Three Coulomb attractions of strengths 3, 2 and 4 between masses 1, 1 and 6

In the 3D continuum (ħ = 1), three particles with masses 1, 1 and 6 have
H = p₁²/2 + p₂²/2 + p₃²/12 − 3/r₁₂ − 2/r₁₃ − 4/r₂₃.
E is the bottom of the spectrum at zero total momentum, with no exchange symmetry imposed.

Final and intermediate bounds are rounded outwards (lower ones down, upper ones up), with their coefficients rounded in the safe direction and the minima after the result to the nearest. Gaps come from the printed bounds.

1. Pairs. If the momentum k is conjugate to a separation r, then ak² − g/r is a hydrogen atom, so at least −g²/(4a). A sum of such terms is at least the sum of their minima. If each particle splits its kinetic energy equally among its pairs, they get a = 1/2, 7/24, 7/24, and E ≥ −(9/(1/2) + 4/(7/24) + 16/(7/24))/4 = −303/14 ≥ −21.65.

2. Pairs at zero total momentum. Each of these momenta is conjugate to its pair's separation, and is squared using p₁ + p₂ + p₃ = 0:
k₁₂ = 0.65p₁ − 0.35p₂, k₁₂² = 0.65p₁² + 0.35p₂² − 0.2275p₃²
k₁₃ = 0.8p₁ − p₃/5, k₁₃² = 0.8p₁² − 0.16p₂² + p₃²/5
k₂₃ = 0.7p₂ − 0.3p₃, k₂₃² = −0.21p₁² + 0.7p₂² + 0.3p₃²
The kinetic energy is at least 0.561k₁₂² + 0.3k₁₃² + 0.502k₂₃², term by term:
p₁²: 0.65·0.561 + 0.8·0.3 − 0.21·0.502 ≤ 1/2
p₂²: 0.35·0.561 − 0.16·0.3 + 0.7·0.502 ≤ 1/2
p₃²: −0.2275·0.561 + 0.2·0.3 + 0.3·0.502 ≤ 1/12
So E ≥ −(9/0.561 + 4/0.3 + 16/0.502)/4 ≥ −15.32.

3. Local energy. The positive ψ = exp(−3r₁₂/2 − 12r₁₃/7 − 24r₂₃/7) cancels every 1/r, and by Barta's inequality E is at least the least value of
Hψ/ψ = −9/4 − 12/7 − 48/7 − (18/7)·cos θ₁ − (36/7)·cos θ₂ − (48/49)·cos θ₃,
where θᵢ is the triangle's angle at i. With unit vectors eᵢ along the opposite sides, taken round the triangle, Σ wᵢ cos θᵢ = w₁w₂w₃(Σ 1/wᵢ² − |Σ eᵢ/wᵢ|²)/2. Here that vector's length is at least 49/48 − 7/36 − 7/18 ≥ 0, so the cosine terms are largest on a line with particle 3 in the middle, where they give 36/7 + 18/7 − 48/49 = 330/49. So E ≥ −17.56.

4. A trial state. Any state's mean energy bounds E from above. Put r₁₂ = x + y, r₁₃ = x + z, r₂₃ = y + z, with volume r₁₂r₁₃r₂₃ dx dy dz. For the weight exp(−αx − βy − γz), let Π = αβγ. In units of 1/Π³, the overlap (the integral of 1) is 2(α + β + γ)(αβ + αγ + βγ) − 4Π, and the integral of 1/r₁₂ is 2α²β² + (α + β + γ)Π. By parts, ψ = e^(−F) has ⟨p²⟩ = ⟨∇²F⟩/2. Take ψ = exp(−r₁₂/2 − r₁₃ − 3r₂₃/2).
ψ² has (α, β, γ) = (3, 4, 5), Π = 60 and overlap 2·12·47 − 4·60 = 888. 1/r₁₂ gives 2·12² + 720 = 1008, 1/r₁₃ gives 2·15² + 720 = 1170 and 1/r₂₃ gives 2·20² + 720 = 1520.
Then p₁² gives (1/2)·1008 + 1170 = 1674, p₂² gives (1/2)·1008 + (3/2)·1520 = 2784 and p₃² gives 1170 + (3/2)·1520 = 3450. The kinetic energy is (1/2)·1674 + (1/2)·2784 + (1/12)·3450 = 5033/2 and the net attraction is 3·1008 + 2·1170 + 4·1520 = 11444.
Multiplying the exponents by λ gives ⟨H⟩ ≤ 2.8339λ² − 12.887λ. At λ ≈ 2.274, E ≤ −12.887²/(4·2.8339) ≤ −14.65.

Result: −15.32 ≤ E ≤ −14.65. Relative to the trial state's total binding, 14.65, the gaps are 47.8% (equal shares), 4.6% (tuned shares) and 19.9% (local energy). A large basis gives −14.70 (uncertified), 0.62 above the lower bound and 0.05 below the upper.

Since ⟨k²⟩ ≥ ⟨1/r⟩², step 2 also shows that the true ground state has Σ a(⟨1/r⟩ − g/(2a))² ≤ 15.32 − 14.65 = 0.67. Hence
⟨1/r₁₂⟩ lies within √(0.67/0.561) of 3/(2·0.561), so between 1.58 and 3.77; the trial state has 2.58.
⟨1/r₁₃⟩ lies within √(0.67/0.3) of 2/(2·0.3), so between 1.83 and 4.83; the trial state has 3.00.
⟨1/r₂₃⟩ lies within √(0.67/0.502) of 4/(2·0.502), so between 2.82 and 5.14; the trial state has 3.89.

Second case. Three particles with masses 1, 1 and 6 have
H = p₁²/2 + p₂²/2 + p₃²/12 − 3/r₁₂ − 4/r₁₃ − 4/r₂₃.

1. Pairs. If each particle splits its kinetic energy equally among its pairs, they get a = 1/2, 7/24, 7/24, and E ≥ −(9/(1/2) + 2·16/(7/24))/4 = −447/14 ≥ −31.93.

2. Pairs at zero total momentum.
k₁₂ = p₁/2 − p₂/2, k₁₂² = p₁²/2 + p₂²/2 − p₃²/4
k₁₃ = 0.8p₁ − p₃/5, k₁₃² = 0.8p₁² − 0.16p₂² + p₃²/5
k₂₃ = 0.8p₂ − p₃/5, k₂₃² = −0.16p₁² + 0.8p₂² + p₃²/5
The kinetic energy is at least 11k₁₂²/27 + 25k₁₃²/54 + 25k₂₃²/54, term by term:
p₁²: (1/2)(11/27) + 0.8·(25/54) − 0.16·(25/54) = 1/2
p₂²: (1/2)(11/27) − 0.16·(25/54) + 0.8·(25/54) = 1/2
p₃²: −(1/4)(11/27) + 0.2·(25/54) + 0.2·(25/54) = 1/12
So E ≥ −(9/(11/27) + 2·16/(25/54))/4 ≥ −22.81.

3. Local energy. The positive ψ = exp(−3r₁₂/2 − 24r₁₃/7 − 24r₂₃/7) cancels every 1/r, and by Barta's inequality E is at least the least value of
Hψ/ψ = −9/4 − 48/7 − 48/7 − (36/7)·cos θ₁ − (36/7)·cos θ₂ − (96/49)·cos θ₃,
where θᵢ is the triangle's angle at i. With unit vectors eᵢ along the opposite sides, taken round the triangle, Σ wᵢ cos θᵢ = w₁w₂w₃(Σ 1/wᵢ² − |Σ eᵢ/wᵢ|²)/2. Here that vector's length is at least 49/96 − 7/36 − 7/36 ≥ 0, so the cosine terms are largest on a line with particle 3 in the middle, where they give 36/7 + 36/7 − 96/49 = 408/49. So E ≥ −24.30.

4. A trial state. Take ψ = exp(−r₁₂/2 − 3r₁₃/2 − 3r₂₃/2).
ψ² has (α, β, γ) = (4, 4, 6), Π = 96 and overlap 2·14·64 − 4·96 = 1408. 1/r₁₂ gives 2·16² + 1344 = 1856, 1/r₁₃ gives 2·24² + 1344 = 2496 and 1/r₂₃ gives 2·24² + 1344 = 2496.
Then p₁² gives (1/2)·1856 + (3/2)·2496 = 4672, p₂² gives (1/2)·1856 + (3/2)·2496 = 4672 and p₃² gives (3/2)·2496 + (3/2)·2496 = 7488. The kinetic energy is (1/2)·4672 + (1/2)·4672 + (1/12)·7488 = 5296 and the net attraction is 3·1856 + 4·2496 + 4·2496 = 25536.
Multiplying the exponents by λ gives ⟨H⟩ ≤ 3.7614λ² − 18.136λ. At λ ≈ 2.411, E ≤ −18.136²/(4·3.7614) ≤ −21.86.

Result: −22.81 ≤ E ≤ −21.86. Relative to the trial state's total binding, 21.86, the gaps are 46.1% (equal shares), 4.3% (tuned shares) and 11.2% (local energy). A large basis gives −21.89 (uncertified).

In the trial state at λ = 2.411, ⟨p₁²⟩ ≈ 19.288, ⟨p₂²⟩ ≈ 19.288 and ⟨p₃²⟩ ≈ 30.914. The pair terms of step 2 then average:
12: (11/27)·11.560 − 3·3.1781 ≈ −4.82, against the minimum −5.52
13: (25/54)·18.527 − 4·4.2740 ≈ −8.52, against the minimum −8.64
23: (25/54)·18.527 − 4·4.2740 ≈ −8.52, against the minimum −8.64

Third case. Three particles with masses 1, 1 and 6 have
H = p₁²/2 + p₂²/2 + p₃²/12 − 4/r₁₂ − 3/r₁₃ − 3/r₂₃.

1. Pairs. If each particle splits its kinetic energy equally among its pairs, they get a = 1/2, 7/24, 7/24, and E ≥ −(16/(1/2) + 2·9/(7/24))/4 = −164/7 ≥ −23.43.

2. Pairs at zero total momentum.
k₁₂ = p₁/2 − p₂/2, k₁₂² = p₁²/2 + p₂²/2 − p₃²/4
k₁₃ = 0.7p₁ − 0.3p₃, k₁₃² = 0.7p₁² − 0.21p₂² + 0.3p₃²
k₂₃ = 0.7p₂ − 0.3p₃, k₂₃² = −0.21p₁² + 0.7p₂² + 0.3p₃²
The kinetic energy is at least 0.613k₁₂² + 0.394k₁₃² + 0.394k₂₃², term by term:
p₁²: (1/2)·0.613 + 0.7·0.394 − 0.21·0.394 ≤ 1/2
p₂²: (1/2)·0.613 − 0.21·0.394 + 0.7·0.394 ≤ 1/2
p₃²: −(1/4)·0.613 + 0.3·0.394 + 0.3·0.394 ≤ 1/12
So E ≥ −(16/0.613 + 2·9/0.394)/4 ≥ −17.95.

3. Local energy. The positive ψ = exp(−2r₁₂ − 18r₁₃/7 − 18r₂₃/7) cancels every 1/r, and by Barta's inequality E is at least the least value of
Hψ/ψ = −4 − 27/7 − 27/7 − (36/7)·cos θ₁ − (36/7)·cos θ₂ − (54/49)·cos θ₃,
where θᵢ is the triangle's angle at i. With unit vectors eᵢ along the opposite sides, taken round the triangle, Σ wᵢ cos θᵢ = w₁w₂w₃(Σ 1/wᵢ² − |Σ eᵢ/wᵢ|²)/2. Here that vector's length is at least 49/54 − 7/36 − 7/36 ≥ 0, so the cosine terms are largest on a line with particle 3 in the middle, where they give 36/7 + 36/7 − 54/49 = 450/49. So E ≥ −20.90.

4. A trial state. Take ψ = exp(−r₁₂/2 − r₁₃ − r₂₃).
ψ² has (α, β, γ) = (3, 3, 4), Π = 36 and overlap 2·10·33 − 4·36 = 516. 1/r₁₂ gives 2·9² + 360 = 522, 1/r₁₃ gives 2·12² + 360 = 648 and 1/r₂₃ gives 2·12² + 360 = 648.
Then p₁² gives (1/2)·522 + 648 = 909, p₂² gives (1/2)·522 + 648 = 909 and p₃² gives 648 + 648 = 1296. The kinetic energy is (1/2)·909 + (1/2)·909 + (1/12)·1296 = 1017 and the net attraction is 4·522 + 3·648 + 3·648 = 5976.
Multiplying the exponents by λ gives ⟨H⟩ ≤ 1.9710λ² − 11.581λ. At λ ≈ 2.938, E ≤ −11.581²/(4·1.9710) ≤ −17.01.

Result: −17.95 ≤ E ≤ −17.01. Relative to the trial state's total binding, 17.01, the gaps are 37.7% (equal shares), 5.5% (tuned shares) and 22.9% (local energy). A large basis gives −17.08 (uncertified).

In the trial state at λ = 2.938, ⟨p₁²⟩ ≈ 15.206, ⟨p₂²⟩ ≈ 15.206 and ⟨p₃²⟩ ≈ 21.680. The pair terms of step 2 then average:
12: 0.613·9.7860 − 4·2.9722 ≈ −5.89, against the minimum −6.53
13: 0.394·13.955 − 3·3.6896 ≈ −5.57, against the minimum −5.71
23: 0.394·13.955 − 3·3.6896 ≈ −5.57, against the minimum −5.71